An organic radical with 9 nuclei, in a field

An electron spin 1/2 has H = 10 Sᶻ + Σ A S·I (model values, MHz) with 1 × ¹³C (I = 1/2, A = 15), 2 × ¹H (I = 1/2, A = 12), 4 × ¹H (I = 1/2, A = 3) and 2 × ¹⁹F (I = 1/2, A = −1). Bound the lowest energy E at M = Sᶻ + Σ Iᶻ = −3, 0 and 3.

Bounds are rounded outwards (lower ones down, upper ones up), and the pieces' minima and the coefficients in Hψ/ψ are rounded down. Gains and percentages come from the printed bounds.

A star of bonds has no sign problem, so by Perron–Frobenius each group's total spin K is maximal in the lowest state, K = (1/2, 1, 2, 1). Give each a piece A S·K + βSᶻ − μm, with m = Sᶻ + Kᶻ. These sum to H − μM if Σβ = 10 + 3μ, and then E ≥ μM + the sum of their minima. Their lower Breit–Rabi levels are −A/4 − μm − ½√(A²(K+½)² + 2Aβm + β²), or AK/2 ± β/2 − μm in the stretched states m = ±(K+½). With μ = 0, β = (7, 3, 0, 0) gives E ≥ −12.027 − 12.605 − 4.500 − 0.500 = −29.632 at every M.

Barta's bound is E ≥ min Hψ/ψ for any ψ > 0, with the off-diagonal elements made negative. View a group as 2K qubits with n up, and take ψ = Π zⁿ. To the diagonal energy, flip-flops add −Σ|A|z(2K − n)/2 with the electron up, and −Σ|A|n/(2z) with it down.

M = −3. The basis state Sᶻ = 1/2, Kᶻ = (−1/2, −1, −2, 0) gives E ≤ (10 − 15×1/2 − 12×1 − 3×2)/2 = −7.75. With μ = −2 the minima are:
  A = 15, β = −1.5, at m = 0: −3.75 − ½√(15² + 1.5²) ≥ −11.288
  A = 12, β = 4.4, at m = −1/2: −3 − 1 − ½√(18² − 52.8 + 4.4²) ≥ −12.523
  A = 3, β = 3.9, at m = −3/2: −0.75 − 3 − ½√(7.5² − 35.1 + 3.9²) ≥ −6.765
  A = −1, β = −2.8, at m = −3/2 (stretched): −0.5 + 1.4 − 3 ≥ −2.100
So E ≥ −11.288 − 12.523 − 6.765 − 2.100 + 6 = −26.676. With z = (0.95, 0.65, 0.11, 0.032), Hψ/ψ is at least:
  electron up, Σn = 1: −22.867 + 14.625n₁ + 9.9n₂ + 1.665n₃ − 0.484n₄, least at (0, 0, 0, 1): −23.351
  electron down, Σn = 2: 7.25 − 15.395n₁ − 15.231n₂ − 15.137n₃ − 15.125n₄, least at (1, 1, 0, 0): −23.376
So E ≥ −23.376 by Barta. Diagonalizing 13 states certifies [−17.4110, −17.4109], with ⟨Kᶻ⟩ ≈ (−0.04, −0.20, −1.74, −0.98).

M = 0. The basis state Sᶻ = −1/2, Kᶻ = (1/2, 1, 0, −1) gives E ≤ −(10 + 15×1/2 + 12×1 + 1×1)/2 = −15.25. With μ = −0.5 the minima are:
  A = 15, β = 5, at m = 0: −3.75 − ½√(15² + 5²) ≥ −11.656
  A = 12, β = 1.5, at m = −1/2: −3 − 0.25 − ½√(18² − 18 + 1.5²) ≥ −12.029
  A = 3, β = 3, at m = 1/2: −0.75 + 0.25 − ½√(7.5² + 9 + 3²) ≥ −4.809
  A = −1, β = −1, at m = −3/2 (stretched): −0.5 + 0.5 − 0.75 ≥ −0.750
So E ≥ −11.656 − 12.029 − 4.809 − 0.750 = −29.244. With z = (1.25, 1.25, 1.25, 1), Hψ/ψ is at least:
  electron up, Σn = 4: −40.125 + 16.875n₁ + 13.5n₂ + 3.375n₃, least at (0, 0, 2, 2): −33.375
  electron down, Σn = 5: 7.25 − 13.5n₁ − 10.8n₂ − 2.7n₃, least at (1, 2, 2, 0): −33.25
So E ≥ −33.375 by Barta. Diagonalizing 34 states certifies [−20.776, −20.775], with ⟨Kᶻ⟩ ≈ (0.35, 0.71, 0.22, −0.97).

M = 3. The basis state Sᶻ = −1/2, Kᶻ = (1/2, 1, 2, 0) gives E ≤ −(10 + 15×1/2 + 12×1 + 3×2)/2 = −17.75. With μ = 0.3 the minima are:
  A = 15, β = 8, at m = 0: −3.75 − ½√(15² + 8²) ≥ −12.250
  A = 12, β = 3, at m = 1/2: −3 − 0.15 − ½√(18² + 36 + 3²) ≥ −12.755
  A = 3, β = −1.1, at m = 3/2: −0.75 − 0.45 − ½√(7.5² − 9.9 + 1.1²) ≥ −4.649
  A = −1, β = 1, at m = 1/2: 0.25 − 0.15 − ½√(1.5² − 1 + 1²) ≥ −0.650
So E ≥ −12.250 − 12.755 − 4.649 − 0.650 + 0.9 = −29.404. With z = (1.92, 2.66, 13.6, 44.9), Hψ/ψ is at least:
  electron up, Σn = 7: −180.07 + 21.9n₁ + 21.96n₂ + 21.9n₃ + 21.95n₄, least at (1, 0, 4, 2): −26.67
  electron down, Σn = 8: 7.25 − 11.407n₁ − 8.256n₂ − 1.611n₃ + 0.488n₄, least at (1, 2, 4, 1): −26.625
So E ≥ −26.67 by Barta. Diagonalizing 13 states certifies [−21.9097, −21.9096], with ⟨Kᶻ⟩ ≈ (0.45, 0.94, 1.99, 0.01).

Each bound's distance from the upper end of E's enclosure, relative to that end's gain below the basis state. The last two bounds optimize a log ψ that is quadratic in the n's:
M | gain | pieces | Barta | quadratic, lower | quadratic, upper
−3 | 9.6609 | 95.9% | 62% | −17.4110 (<0.01%) | −17.4109 (<0.01%)
0 | 5.525 | 153% | 228% | −21.23 (8.2%) | −20.752 (0.42%)
3 | 4.1596 | 180% | 114% | −21.9097 (<0.01%) | −21.9096 (<0.01%)